Barta's bound for the XY model on an 11-site fragment of the face-centred cubic lattice

For 11 spins 1/2, H = Σ (−SᵢˣSⱼˣ − SᵢʸSⱼʸ) over 22 bonds: 1–2, 1–3, 1–4, 2–3, 2–4, 3–4, 3–6, 3–7, 4–7, 4–8, 5–6, 5–9, 5–10, 6–7, 6–9, 6–10, 7–8, 7–10, 7–11, 8–11, 9–10, 10–11. Bound the lowest energy E with total Sᶻ = 1/2, and the step from E to the lowest energy with Sᶻ = 3/2.

Bounds are rounded outwards (lower ones down, upper ones up) unless marked “about”, and the stars' minima are rounded down. Errors and the step's range come from the printed bounds.

Every exchange element is −1/2, though the graph has odd loops, so E ≥ min Hψ/ψ for any ψ > 0 on the 462 configurations with 5 spins down. If a counts antiparallel bonds, ψ = 1 has Hψ/ψ = −0.5a. As a is at most 15 and averages 22×2×5×6/(11×10) = 12, −7.5 ≤ E ≤ −6.000.

Take ψ = tᵃ with t = 1.11. Exchanging an antiparallel bond's spins adds −½t^(the change in a) to the diagonal energy. The worst configuration at each a:
a | configurations | down spins of the worst | Hψ/ψ
15 | 24 | {1,3,6,8,10} | −½(6 + 2t⁻¹ + 5t⁻² + 2t⁻³) ≥ −6.662
14 | 77 | {1,4,5,7,10} | −½(10 + 4t⁻¹) ≥ −6.802
13 | 110 | {1,4,5,8,10} | −½(3t² + 2t + 5 + t⁻¹ + 2t⁻²) ≥ −6.721
12 | 87 | {3,4,6,7,10} | −½(2t³ + 4t² + 6) ≥ −6.832
11 | 86 | {1,4,5,8,9} | −½(2t³ + 7t² + 2) ≥ −6.680
10 | 31 | {3,4,6,7,8} | −½(t⁵ + t³ + 8t²) ≥ −6.455
9 | 20 | {1,2,4,5,8} | −½(t⁵ + t³ + 6t² + 1) ≥ −5.723
8 | 13 | {4,7,8,10,11} | −½(2t⁵ + 6t²) ≥ −5.382
7 | 10 | {1…5} | −½(2t⁵ + 2t⁴ + t² + 2) ≥ −4.820
6 | 2 | {1,2,3,4,7} | −½(t⁶ + t⁴ + t³ + 2t + t⁻¹) ≥ −3.939
5 | 2 | {1,2,3,4,8} | −½(t⁶ + t⁵ + t³ + t² + t) ≥ −3.633
So E ≥ −6.832. Raising t worsens the row a = 12, and lowering it a = 14. Numerically, those values of a hold 16% and 28% of the true state's weight.

For comparison, a star of d bonds with Sᶻ = m has its lowest level at −Δ/4 − ½√((d+1)²/4 + (Δ² − 1)m²) if |m| ≤ (d − 1)/2, where Δ = 0 is the zz coupling. Its polarized states, at Δd/4, lie higher. H is half the sum of the stars of 3, 5 and 6 bonds around every site, with the minima −4/4, −6/4 and −½√(3.5² − 1×0.5²), so E ≥ ½(−6×1 − 4×1.5 − 1.733) = −6.8665.

The eigenvector certifies −6.32582 ≤ E ≤ −6.32581. Barta's and Rayleigh's bounds, each optimized, with parameters counted after symmetry and errors relative to that upper end:
  tᵃ (1 parameter): −6.807 (7.6%) and −6.261 (1.0%)
  a factor per bond and site (14 parameters): −6.531 (3.2%) and −6.3183 (0.12%)
  + pairs at distance 2 (20 parameters, 0.1 s): −6.390 (1.0%) and −6.32515 (0.010%)
  + all pairs (20 parameters): −6.390 (1.0%) and −6.32515 (0.010%)
Rayleigh's best t is about 1.176, and at its unrounded value Barta's bound is about −7.5.

With 4 spins down, such functions give [−5.951, −5.91015]. So by them alone the step lies between −5.951 + 6.32515 = 0.37415 and −5.91015 + 6.39 = 0.47985. That sector's eigenvector certifies [−5.91047, −5.91046], and the two eigenvectors narrow the difference to [0.41534, 0.41536].